Four polarized electrons on a sphere around a monopole

Four polarized electrons move on a continuous sphere of radius R = 1 bohr, pierced evenly by six flux quanta (all Landau levels, no Zeeman term). In units of R and ħ²/mR², and with kinetic momenta π, H = Σ½πᵢ² + ΣV over six pairs, with V = 1/r along the chord r. E is the lowest level with L = 2.

Bounds are rounded outwards (lower ones down, upper ones up). Gaps come from the printed numbers.

Shells l = 3, 4, 5, 6, … have energies 1.5, 5.5, 10.5, 16.5, … This symmetry first occurs in the configuration (3)⁴, and has 1, 4, 8, 3, 5, 13, 2, … multiplets at kinetic energies 6, 10, 14, 15, 18, 19, 21, … So r ≤ 2 gives E ≥ 6 + 6 × 0.5 = 9.

In Legendre polynomials 1/r = ΣPₖ and r = 4/3 − (4/5)P₁ − (4/21)P₂ − (4/45)P₃ − (4/77)P₄ − … By exchange symmetry and angular momentum J, that state and the first of some other symmetries have these numbers of pairs.
pair | J | ⟨1/r⟩ = ⟨P₀⟩ + ⟨P₁⟩ + … | ⟨r⟩ | L = 2 | L = 3 | L = 0 | L = 4
(3)², antisymmetric | 1 | 1 − 11/16 + 5/16 − 1/12 + 1/132 + … = 315/572 | 119/65 | 12/7 | 9/14 | 3/7 | 17/14
(3)², antisymmetric | 3 | 1 − 3/8 − 5/72 + 1/12 − 1/132 + … = 1615/2574 | 1.6397 | 5/3 | 3 | 4 | 5/3
(3)², antisymmetric | 5 | 1 + 3/16 − 25/144 − 1/12 − 17/1452 + … ≈ 0.91833 | 1.2244 | 55/21 | 33/14 | 11/7 | 131/42
For L = 2, first order is 6 + 1 × (0.9441 + 1.0457 + 2.4052), so E ≤ 10.395. Bazley's V ≥ Π(ΠV⁻¹Π)⁻¹Π, with Π projecting on this configuration, puts 1/⟨r⟩ for ⟨1/r⟩, giving 6 + 1 × (0.9364 + 1.0164 + 2.1390) ≈ 10.092, but the untouched levels start at 10, so only that much is proved.

Projecting V + c on all products under a kinetic cut leaves the others above cut − 6c. For example 1/(V + 3.6) ≈ 0.223 − 0.0353P₁ − 0.0256P₂ − 0.0196P₃ − … Against Rayleigh–Ritz there, relative to the Coulomb shift 4.37:
cut | multiplets | c | lower | upper | gap | time
14 | 5 | 0.6 | 10.290 | 10.386 | 2.2% | 60 ms
19 | 21 | 1.4 | 10.338 | 10.372 | 0.78% | 0.20 s
25 | 61 | 2.4 | 10.354 | 10.368 | 0.32% | 0.63 s
32 | 123 | 3.6 | 10.3594 | 10.3664 | 0.16% | 12 s (with set-up for all rows)
At the last cut c = 0 would give 10.3499. Altogether 10.3594 ≤ E ≤ 10.3664. In the trial state's main configurations, the projected (and trial) state has weight 0.996 (0.996) in (3)⁴, 0.002 (0.002) in (3)³(4) and 0.001 (0.001) in (3)²(4)², and its pairs average P₁ ≈ −0.226 (−0.227), P₂ ≈ −0.012 (−0.013) and P₃ ≈ −0.038 (−0.039).

The same method encloses those other symmetries' lowest levels.
symmetry | first in | first order | lowest level | against E
L = 3 | (3)⁴ | 6 + 1 × (0.3540 + 1.8823 + 2.1646) ≈ 10.401 | [10.3520, 10.3608] | order undecided
L = 0 | (3)⁴ | 6 + 1 × (0.2360 + 2.5097 + 1.4431) ≈ 10.189 | [10.1565, 10.1624] | 0.1970 to 0.2099 below
L = 4 | (3)⁴ | 6 + 1 × (0.6687 + 1.0457 + 2.8643) ≈ 10.579 | [10.514, 10.526] | 0.1476 to 0.1666 above